The scattering parameter of the potential e^(−√r) in two dimensions, |m| = 1, bounded by its Born series

In the continuum in two dimensions, H = −∇² + g v(r) (ħ = 1, mass ½), with v(r) = e^(−√r). At zero energy and |m| = 1 the radial function R approaches r − a/r. How tightly do N Born terms confine a at g = 1.2 and g = −0.22, and what changes with |m| = 2?

Bounds are rounded outwards (lower ones down, upper ones up), as is the limit on the eigenvalues x, but coefficients in formulas go to the nearest. Percentages, except shares of μ, come from the printed numbers.

In the Born series a = m₀g − m₁g² + m₂g³ − …, each order inserts v and the zero-energy Green function min(r, s)/(2 max(r, s)) once more. Piecewise Taylor polynomials enclose these nested integrals in 0.4 s:

m₀ = ∫ r³ v dr/2 = 5040
m₁ ≈ 6851.250, m₂ ≈ 15354.38, m₃ ≈ 38859.24, m₄ ≈ 102228.1, m₅ ≈ 272661.8, m₆ ≈ 731002.3

These are moments of a positive measure μ on the eigenvalues x of the Birman–Schwinger kernel K = √v (−∇²)⁻¹ √v, and a = ∫ g dμ/(1 + gx). Here Tr K = 6 and Tr K² ≈ 8.9236, which exceeds each x², so 0 < x < 1/0.33. For g > −0.33, Jensen's inequality for dμ shows that 5040.00g/(1 + 1.35938g) is below a for repulsion and above it for attraction. For x dμ it gives a ≤ 5040.00g − 6851.25g²/(1 + 2.24111g). For (1 − 0.33x)dμ, whose mean is (m₁ − 0.33m₂)/(m₀ − 0.33m₁) ≈ 0.642047, it gives a ≥ 3526.20g/(1 + 0.642047g) + 1513.80g/(1 + 100g/33). With m₀m₂ − m₁² ≈ 3.0446×10⁷, m₀m₃ − m₁m₂ ≈ 9.0654×10⁷ and m₁m₃ − m₂² ≈ 3.0477×10⁷, the two-point Gauss rule sharpens the first formula to (5040.00g + 8155.28g²)/(1 + 2.97749g + 1.00102g²). Decimals are shown rounded, while these formulas, the Born sums and the bounds use unrounded ones. The tables use such rules for N moments, fixing nodes at the ends of the range as needed (Radau, Lobatto), and gaps are relative to a as found by direct integration.

At g = 1.2 the series diverges, its radius being below m₀/m₁ ≈ 0.7356:
N | Born sum | lower | upper | gap
1 | 6048 | 1304 | 6048 | 156%
2 | −3818 | 2298 | 3921 | 53%
3 | 22710 | 2781 | 3374 | 20%
4 | −57860 | 2958 | 3175 | 7.1%
5 | 196500 | 2991 | 3058 | 2.2%
6 | −617700 | 3031.6 | 3050 | 0.61%
7 | 2002000 | 3032.8 | 3036.21 | 0.11%
Direct integration (uncertified) gives 3035.46, so the upper bound has 64% of the slack at N = 4.

At g = −0.22 the sector has no bound state, since 0.22 < 0.33:
N | Born sum | lower | upper | gap
1 | −1109 | −3327 | −1108 | 122%
2 | −1440 | −2104 | −1581 | 29%
3 | −1604 | −1903 | −1762 | 7.7%
4 | −1695 | −1853 | −1815.1 | 2.1%
5 | −1748 | −1830.8 | −1822.32 | 0.47%
6 | −1779 | −1824.3 | −1823.091 | 0.066%
7 | −1797 | −1823.225 | −1823.1392 | 0.0047%
Direct integration (uncertified) gives −1823.1420, so the four-term sum misses by 7.0% and the Gauss rule by 0.44%.

With |m| = 2, R approaches r² − a/r²:
m₀ = ∫ r⁵ v dr/4 = 19958400
m₁ ≈ 2104988, m₂ ≈ 862650.2, m₃ ≈ 532714.1
Now Tr K = 3 and Tr K² ≈ 1.1954, so 0 < x < 1/0.91. For g > −0.91, (1.93297×10⁷ g)/(1 + 0.0731578g) + 628691g/(1 + 100g/91) ≤ a ≤ 1.99584×10⁷ g − 2104990g²/(1 + 0.409812g). At g = 1.2 that is 21649030 ≤ a ≤ 21918151, around the integrated 21807756, a gap of 1.2% instead of 20%. The Gauss rule (1.99584×10⁷ g + 1.16567×10⁷ g²)/(1 + 0.689516g + 0.0295000g²) gives a ≥ 21784946. Numerically, the largest x is 1/1.164 instead of 1/0.3718, and its share of μ 3.0% instead of 38%.